A moment bootstrap for the ionic t–V model on a chain with four-rings, hexagons and five sites per cell at n = 1/2

Spinless fermions move on an infinite one-dimensional lattice with sites A, B, C, D and E in each cell. Each cell's bonds, with the far end's cell offset in brackets, are of four types:
  α: A–E
  β: B–D, C–D
  γ: B–E, E–C(1)
  δ: A–E(1), E–A(1)
Coordination numbers are 3 for A, 2 for B, C and D, and 5 for E.

  H = Σ_bonds [−t T_ij + V q_i q_j] + Σ_sites ε q_i,

with T_ij = c†_i c_j + h.c. and q_i = n_i − ½. Here t = 1 and V = 6; ε = 0.25 on A, B and C; ε = −0.25 on D and E. There are n = 1/2 fermions per site, or 5/2 per cell, and e is the ground-state energy per site. Which families of operators raise the lower bound on e most?

Bounds on e are rounded outwards (lower ones down, upper ones up), and a tiny safety margin can shift even round values. Gaps and percentages come from the rounded bounds.

For any operators O_a, the matrix ⟨O_a† O_b⟩ is positive semidefinite. The expectation values (moments) of a ground state averaged over the symmetries of H obey this. So the least energy of all symmetric moments that do, and that have the given density, is a lower bound, which a sum of squares certifies. Sites are named by position, so B1 is site B of cell 1. The equations of motion
  [c(A1), H] = −[c(E0) + c(E1) + c(E2)] + 0.25 c(A1) + 6 [q(E0) + q(E1) + q(E2)] c(A1),
  [c(B0), H] = 0.25 c(B0) − [c(D0) + c(E0)] + 6 [q(D0) + q(E0)] c(B0),
  [c(D0), H] = −[c(B0) + c(C0)] − 0.25 c(D0) + 6 [q(B0) + q(C0)] c(D0)
suggest which O to try.

Positive density matrices on single bonds, kept throughout, give e ≥ −3.5001. At that optimum the amplitudes g = ⟨c†_i c_j⟩ around site E have Σg² = 5 × 0.500² ≈ 1.250, above Pauli's limit ⟨n⟩(1 − ⟨n⟩) = 0.500 × 0.500 ≈ 0.250. Operators are taken from windows: those of radius 0 to 4, counted in bonds, around the site D0 hold 1, 3, 5, 11 and 17 sites. Taking as O every c_i and c†_i in the largest window gives −2.7974. With windows of radius 0, 1, 2, 3 and 4 this bound is −3.5001, −3.3829, −3.2465, −2.8083 and −2.7974.

Upper bounds come from trial states. Uncorrelated sites, filled at random so as to minimize just the on-site terms, have energy −1.5. A Hartree–Fock state in a doubled cell (densities that differ by up to 0.68 on equivalent sites) gives e ≤ −1.8104. Matrix-product states of bond dimension 16 and 40 give e ≤ −1.8185 and −1.8190. Large domains of trial states with densities 2/5 and 3/5 give e ≤ −2.2232. A gap is the distance from a lower bound to −2.2232, relative to the energy −1.5 + 2.2232 = 0.7232 gained over the uncorrelated sites.

Each round now tries every remaining family and keeps the best. One-site operators fill the window of radius 4, and the others that of radius 3, which has 12 bonds. Here a pair i, j is a bond; a triple i, j, k is any three connected sites; l is two bonds from i. Adjoints are included. The 6-site ρ is the density matrix of the sites A0 E0 B1 C1 D1 E1. A ground state also has ⟨[H, O]⟩ = 0, which is tried for number-conserving O of low degree whose equation needs no new moments. Trials above a size limit were skipped. Each entry is the rise of the rounded lower bound, in percent of the distance 0.5742 from −2.7974 to the upper bound, and 0 stands for anything under 0.05.
family | new moments at first | round 1 | round 2 | round 3
{n_i, c†_i c_j} | 157 | 85.1 | 2.1 | 0.3
c_i c_j | 32 | 0 | 0 | 0
q_i c_j | 227 | 93.9 | kept | kept
q_i q_j | 31 | 0 | 0 | 0
c†_i c_j c_k | 1045 | 0 | not tried | not tried
q_i q_j c_k | 1265 | 90.1 | not tried | not tried
c_i c_j c_k | 243 | 0 | 0.7 | 0.2
c†_i c_l | 183 | 0 | 0 | 0
c_i c_l | 122 | 0 | 0 | 0
q_i c_l | 519 | 0 | 3.8 | kept
6-site ρ | 414 | 72.4 | 3.4 | 0.5
⟨[H, O]⟩ = 0 | 0 | no equations | 0.2 | 0
Once q_i c_j is in, the gain from q_i c_l grows from 0% to 3.8%. Once q_i c_j is in, the gain from c_i c_j c_k grows from 0% to 0.7%. Most of what {n_i, c†_i c_j} offered in round 1 is also supplied by q_i c_j. Most of what 6-site ρ offered in round 1 is also supplied by q_i c_j.

In the ladder each row adds to those above it. The last columns are some uncertified means at one optimum. Sums and limits use their unrounded values.
added | moments | largest matrix | seconds for this solve alone | lower bound | gap | T_ij on α | T_ij on β | q_i q_j on β | T_ij on γ | T_ij on δ | Σg² | Pauli's limit
bonds only | 12 | 2 | <0.1 | −3.5001 | 177% | 1.000 | 1.000 | −0.250 | 1.000 | 1.000 | 1.250 | 0.250
c_i | 50 | 17 | <0.1 | −2.7974 | 79% | 0.342 | 0.685 | −0.250 | 0.454 | 0.434 | 0.226 | 0.250
q_i c_j | 277 | 41 | 0.1 | −2.2583 | 4.9% | 0.154 | 0.358 | −0.230 | 0.133 | 0.186 | 0.032 | 0.250
q_i c_l | 1021 | 87 | 1 | −2.2366 | 1.9% | 0.127 | 0.324 | −0.234 | 0.135 | 0.139 | 0.023 | 0.250
6-site ρ | 1290 | 87 | 2 | −2.2335 | 1.4% | 0.122 | 0.318 | −0.234 | 0.135 | 0.138 | 0.022 | 0.250

From the bound −2.2335 after round 3, leaving out q_i c_j costs 0.0531; c_i costs 0.0218; q_i c_l costs 0.0053; 6-site ρ costs 0.0031.

The gap 0.0103 of the best bound splits among the terms of H by the difference of their uncertified means:
term | coefficient per site | mean in the bound | in the best trial state | part of the gap
q_i on A | 0.05 | −0.00269 | −0.00060 | 0.00010
q_i on B and C | 0.1 | −0.00716 | −0.00398 | 0.00032
q_i on D | −0.05 | 0.01145 | 0.00732 | 0.00021
q_i on E | −0.05 | 0.00557 | 0.00124 | 0.00022
T_ij on α bonds | −0.2 | 0.12233 | 0.10871 | 0.00272
q_i q_j on α bonds | 1.2 | −0.23719 | −0.23950 | −0.00277
T_ij on β bonds | −0.4 | 0.31768 | 0.30520 | 0.00499
q_i q_j on β bonds | 2.4 | −0.23446 | −0.23562 | −0.00278
T_ij on γ bonds | −0.4 | 0.13518 | 0.12910 | 0.00243
q_i q_j on γ bonds | 2.4 | −0.23013 | −0.23137 | −0.00298
T_ij on δ bonds | −0.4 | 0.13753 | 0.10957 | 0.01118
q_i q_j on δ bonds | 2.4 | −0.23813 | −0.23955 | −0.00341
These approximate parts add up to 0.01023.

Result: −2.2335 ≤ e ≤ −2.2232, a gap of 1.4%. The best single-domain mean-field energy found, −1.8104, is too high by 0.4128 to 0.4231.